Weighted clusters for the spin-1 Heisenberg model on the stacked checkerboard lattice, J = (0.4, 1, 1)

Spins 1 sit on the infinite stacked checkerboard lattice (identical layers directly above each other). Its 3D cell has two sites (A1, A2), and A2(1,0,0) is A2 shifted by (1,0,0) cells. Each cell's eight bonds form three symmetry classes:
class 1, J₁ = 0.4: A1–A2, A1–A2(1,0,0), A1–A2(0,1,0), A1–A2(1,1,0) (in a layer, making sheets)
class 2, J₂ = 1: A1–A1(0,1,0), A2–A2(1,0,0) (in a layer, making chains)
class 3, J₃ = 1: A1–A1(0,0,1), A2–A2(0,0,1) (between layers, making chains)
H = Σ J Sᵢ·Sⱼ counts each bond once, with ħ = 1. Bound the ground-state energy per site, e.

Bounds are rounded outwards (lower ones down, upper ones up), and a tiny safety margin can shift even round values. Unless stated otherwise, gaps and percentages come from the printed numbers.

Let c₁, c₂, c₃ be the means of ⟨S·S⟩ over each class. Then e = 0.8 c₁ + c₂ + c₃. Adding angular momenta shows 2c₃ ≥ −3 on a two-arm star (A1, A1(0,0,1), A1(0,0,−1)), 2c₂ + 2c₃ ≥ −5 on a four-arm star (A1, A1(0,1,0), A1(0,−1,0), A1(0,0,1), A1(0,0,−1)) and 4c₁ + 2c₂ ≥ −4 on a tetrahedron (A1, A2, A1(0,−1,0), A2(1,0,0)). Multiplying by 0.2, 0.3 and 0.2 and summing gives e ≥ −2.9000.

Any state bounds e from above. These repeat a unit along the given cell vectors, perhaps with commuting or disjoint gates on top, so that interval arithmetic can evaluate them on the infinite lattice.
optimized unit | repeated by | e ≤
four unentangled spins | (1,0,1) (1,0,−1) (0,1,1) | −2 + 10⁻⁶
four spins with 16 commuting gates exp(−iθSᶻSᶻ), one a bond, in local axes | (1,0,1) (1,0,−1) (0,1,1) | −2.2752
two 8-site clusters | (1,1,0) (1,−1,2) (1,−1,−2) | −2.1883
two 8-site clusters joined by four 3-site and two 2-site gates | (1,1,0) (1,−1,2) (1,−1,−2) | −2.2751

For Anderson's cluster bound, spread one cell's total couplings, 1.6 for c₁, 2 for c₂ and 2 for c₃, over the matching terms in a cluster, to make an operator W. Averaged over its symmetry copies, ⟨W⟩ = 2e in the ground state, so e ≥ λ/2 for its lowest eigenvalue λ. The weights can be tuned, and other terms added with weights that cancel over equivalent places, since neither changes that average. These are five of 24 clusters tried with tuned weights, each the best trade-off of bound and simplicity in its size range, except IV, picked as a weaker contrast:
I, a class-3 bond with three of its 14 neighbours: A1, A1(0,0,1), A2, A2(1,0,0), A1(0,−1,0)
II, a triangle with three of its 16 neighbours: A1, A2, A1(0,−1,0), A2(1,0,0), A2(0,0,1), A2(0,0,−1)
III, a triangle with four of its 16 neighbours: A1, A2, A1(0,−1,0), A2(1,0,0), A2(−1,0,0), A2(0,0,1), A2(0,0,−1)
IV, a square with four of its 20 neighbours: A1, A1(0,1,0), A1(0,1,1), A1(0,0,1), A2(0,1,0), A2(1,1,0), A2(0,1,1), A2(1,1,1)
V, a class-2 bond with eight of its twelve neighbours: A1, A1(0,1,0), A2(0,1,0), A2(1,1,0), A1(0,−1,0), A1(0,2,0), A1(0,0,1), A1(0,0,−1), A1(0,1,1), A1(0,1,−1)

The table has certified lower bounds on e, with the number of free weights in brackets. The gap is from a row's best bound to the best trial state's energy, relative to that energy's magnitude, 2.2752.
cluster | sites | bonds by class | equal weights | tuned weights | added pair terms | added four-site terms | gap | seconds
I | 5 | 4+2+1 | −3.3229 | −3.0159 (2) | −3.0133 (4) | none free | 32% | 0.2
II | 6 | 4+2+2 | −3.0001 | −2.7557 (2) | −2.7529 (4) | none free | 21% | 0.4
III | 7 | 4+3+2 | −2.7662 | −2.5584 (3) | −2.5416 (8) | −2.5414 (11) | 12% | 0.7
IV | 8 | 8+4+4 | −3.0101 | none free | none free | none free | 32% | 0.1
V | 10 | 4+6+4 | −2.7045 | −2.5377 (3) | −2.5260 (8) | not run | 11% | 8
On V, tuned weights close 39% of the gap from −2.7045 and added pair terms 2.7%. The 7 sites of III beat the 8 of IV by 0.4687.

Number the sites of V from 1 to 10. Each row's terms share its weight evenly.
for | terms | equal weight | mean in a ground state of that W | tuned weight
c₁ | 1–3, 1–4, 2–3, 2–4 | 1.6 | 0.000 | 1.6
c₂ | 1–2 | 1/3 | −1.011 | 1.037
c₂ | 1–5, 2–6 | 2/3 | −1.263 | 0.847
c₂ | 3–4 | 1/3 | −2.000 | 0.094
c₂ | 7–9, 8–10 | 2/3 | −1.469 | 0.022
c₃ | 1–7, 1–8, 2–9, 2–10 | 2 | −1.292 | 2
Equal weights let c₂ be −2.000 on 3–4 but −1.011 on the equivalent 1–2. Tuning gives these two terms the weights 0.094 and 1.0, and both means become −1.196 in a mixture of the tuned W's lowest states. For total Sᶻ = 1, 2, 3, 4, 5, W's lowest levels are −5.0761, −5.0761, −5.0761, −5.0708, −5.0005, and no other sector goes below the least of them. With these rounded weights, interval Cholesky factorization proves W ≥ −5.0762, so e ≥ −2.5381. The table's −2.5377 comes from a separate certificate, with the weights tuned to seven decimals.

That optimum still tells apart operators that the lattice makes equivalent. Added terms equalize the sets (a) and (b) in turn, each the best of up to four tried, using four of the five further free weights.
set | added terms | mean just before its turn | weight
(a) | S·S on 1–9, 1–10, 2–7, 2–8 | 0.946 | −0.516
(a) | S·S on 5–7, 5–8, 6–9, 6–10 | 0.999 | 0.516
(b) | (S·S)² on 1–2 | 2.231 | 0
(b) | (S·S)² on 1–5, 2–6 | 2.227 | −0.005
(b) | (S·S)² on 3–4 | 3.205 | 0.006
(b) | (S·S)² on 7–9, 8–10 | 2.229 | −0.001
The six earlier weights are now 1.6, 1.026, 0.923, 0.081, −0.03, 2. With this rounding, W ≥ −5.0520, so e ≥ −2.5260, a gain of 0.0121. With unrounded weights, the two steps bring 76% and 24% of the gain.

So −2.5260 ≤ e ≤ −2.2752, which is 0.2752 to 0.5260 below the unentangled state's −2.
uncertified mean | optimum of cluster V | best trial state | difference × coefficient in e
c₁ | −0.0755 | −0.0265 | 0.0392
c₂ | −1.2174 | −1.1231 | 0.0943
c₃ | −1.2481 | −1.1310 | 0.1171
The last column adds up to 0.2506, which differs from cluster V's gap of 0.2508 owing to rounding.

Retuning cluster III, without added terms, at other values of J₃ gives these bounds, beside its uncertified means:
J₃ | e ≥ | c₁ | c₂ | c₃
0.25 | −1.7142 | −0.11 | −1.41 | −0.88
0.5 | −1.9628 | −0.12 | −1.32 | −1.09
0.75 | −2.2494 | −0.14 | −1.24 | −1.20
1.25 | −2.8818 | −0.15 | −1.11 | −1.32
1.5 | −3.2153 | −0.16 | −1.06 | −1.35
2 | −3.9025 | −0.17 | −0.98 | −1.39
Used as a trial state at another J₃, the original ground state has energy e + (c₃)(J₃ − 1), which can't be below that row's bound. Since e ≤ −2.2752, J₃ = 2 gives c₃ ≥ (−3.9025 + 2.2752)/1 ≥ −1.628 and J₃ = 0.25 gives c₃ ≤ (−1.7142 + 2.2752)/(−0.75) ≤ −0.748.